21 + 1 + 1 unequal charges on the sphere S² with the Yukawa repulsion exp(−2r)/r

23 classical particles lie on the unit sphere in ℝ³: 21 of kind A with charge q = 1, 1 of kind B with charge q = 3 and 1 of kind C with charge q = 6. A pair at chord distance r has the energy qq′ times exp(−2r)/r. Enclose the lowest total energy E₀.

Bounds are rounded outwards (lower ones down, upper ones up). Unless stated otherwise, gaps come from the printed bounds.

Write exp(−2r)/r as f(t), with t = x·y = 1 − r²/2. The zonal polynomials of S² are P₁ = t, P₂ = (3t² − 1)/2, P₃ = (5t³ − 3t)/2, P₄ = (35t⁴ − 30t² + 3)/8, … By the addition theorem, Σ_ij z_i z_j P_k(t_ij) ≥ 0 for any weights z.

First take z = q. Then any h = Σ c_k P_k ≤ f with c₁, c₂, … ≥ 0 gives E₀ ≥ [900c₀ − 66h(1)]/2, as Σq = 30 and Σq² = 66. That is the Delsarte–Yudin problem for M = 150/11 ≈ 13.636 equal particles. If their low multipoles vanished, a particle's partners would have Σ t^j = M⟨t^j⟩ − 1, with the uniform average ⟨t^j⟩, that is −1, 3.5455, −1, 1.7273, −1, 0.9481, … The best h of degree m touches f at the nodes t of their Gauss or Radau rule, with weights w, and proves 33 Σ w f. The table uses the unrounded t and w.
m | t (w) | f(t) | lower bound
1 | −0.079 (12.64) | 0.03605 | 15.0
2 | −1 (3.09), 7/32 (9.55) | 0.009158, 0.06567 | 21.6
3 | −0.628 (6.02), 0.421 (6.62) | 0.01501, 0.1079 | 26.53
4 | −1 (1.25), −0.406 (5.96), 0.492 (5.43) | 0.009158, 0.02083, 0.1322 | 28.14
5 | −0.868 (2.36), −0.291 (5.24), 0.512 (5.03) | 0.01083, 0.02502, 0.1404 | 28.48

A single h touches f at the same t for all pairs, whatever their charges. Instead give pairs of the kinds a and b their own h_ab = c_ab + Σ G_k[a, b] P_k ≤ f. If the matrices G_k are positive semidefinite, each multipole term T_k = ½ Σ_ij q_i q_j G_k[a_i, a_j] P_k(t_ij) is nonnegative, and E is a constant plus Σ_pairs qq′(f − h_ab) + Σ T_k. A certificate of degree 3, checked in interval arithmetic, is
h_AA = 0.09411 + 0.1911 P₁ + 0.1482 P₂ + 0.0839 P₃
h_AB = 0.08917 + 0.1604 P₁ + 0.1122 P₂ + 0.0504 P₃
h_AC = 0.07997 + 0.1294 P₁ + 0.0804 P₂ + 0.0273 P₃
h_BC = 0.07202 + 0.1086 P₁ + 0.0609 P₂ + 0.0164 P₃
The lone B has no pair of its own, and G_k[B, B] = 0.1347, 0.0851, 0.0303. The lone C has no pair of its own, and G_k[C, C] = 0.0877, 0.0437, 0.0089. The G_k pass an exact positivity test, with determinants 1.0×10⁻⁹, 1.8×10⁻⁹, 3.4×10⁻¹¹. The constant is qq′c_ab for each pair, less ½q² Σ_k G_k[a, a] for each particle:
E₀ ≥ 210 × 0.09411 + 63 × 0.08917 + 126 × 0.07997 + 18 × 0.07202 − 10.5 × 0.4232 − 4.5 × 0.2501 − 18 × 0.1403 = 28.65894.

Semidefinite programs give the best certificates. The middle columns are the dual optimum's nearest shell with at least 0.05 partners, as t (partners), and are uncertified.
degree | A around A | A around B | A around C | B around C | lower bound | seconds
1 | −0.007 (20) | −0.074 (21) | −0.166 (21) | −0.241 (1) | 15.3 | 0.1
2 | 0.316 (15.27) | 0.222 (15.19) | 0.091 (15.5) | −0.026 (1) | 22.5 | 0.1
3 | 0.543 (10.3) | 0.42 (11.08) | 0.246 (11.74) | 0.09 (0.61) | 28.66 | 0.2
5 | 0.702 (6.09) | 0.522 (8.82) | 0.352 (10.35) | −0.536 (0.42) | 33.33 | 0.3
8 | 0.743 (4.67) | 0.596 (6.71) | 0.449 (7.57) | −0.447 (0.18) | 34.558 | 0.5
13 | 0.744 (4.61) | 0.597 (6.67) | 0.446 (7.65) | −0.42 (0.87) | 34.5747 | 0.9
22 | 0.744 (4.61) | 0.598 (6.64) | 0.447 (7.61) | −0.426 (0.85) | 34.5774 | 1.7

The best of 800 numerical descents (point group Cs) has its nearest pairs in these ranges (up to four in a row).
pairs | t (partners) | energy of all such pairs
A around A | 0.78 to 0.64 (4.57), 0.46 (0.19), 0.37 to 0.03 (5.9), −0.05 (0.19) | 22.27243
A around B | 0.62 to 0.57 (6), 0.5 (1), 0.07 to 0.02 (6), −0.28 (1) | 4.95343
A around C | 0.47 to 0.4 (8), −0.12 to −0.22 (7), −0.73 to −0.75 (5), −1 (1) | 7.07843
B around C | −0.43 (1) | 0.36200
So 34.5774 ≤ E₀ ≤ 34.6663. Relative to the upper bound, the gap is 18% with a single h of degree 5, and with matrices 56% at degree 1, 35% at 2, 17% at 3, 3.9% at 5, 0.31% at 8, 0.26% at 13 and 0.26% at 22.

From unrounded values, the last gap comes from f − h on AA pairs (41%), T₄ (8%), f − h on AB pairs (8%), T₅ (8%) and other terms, each no larger (35% in all). In the degree-22 certificate, the top eigenvectors of G₁, G₂, …, times the charges, weight a C 3.54, 2.64, 1.58, 0.5, −0.48, −1.22, −1.61, −1.29 times as much as an A, against the charge ratio 6.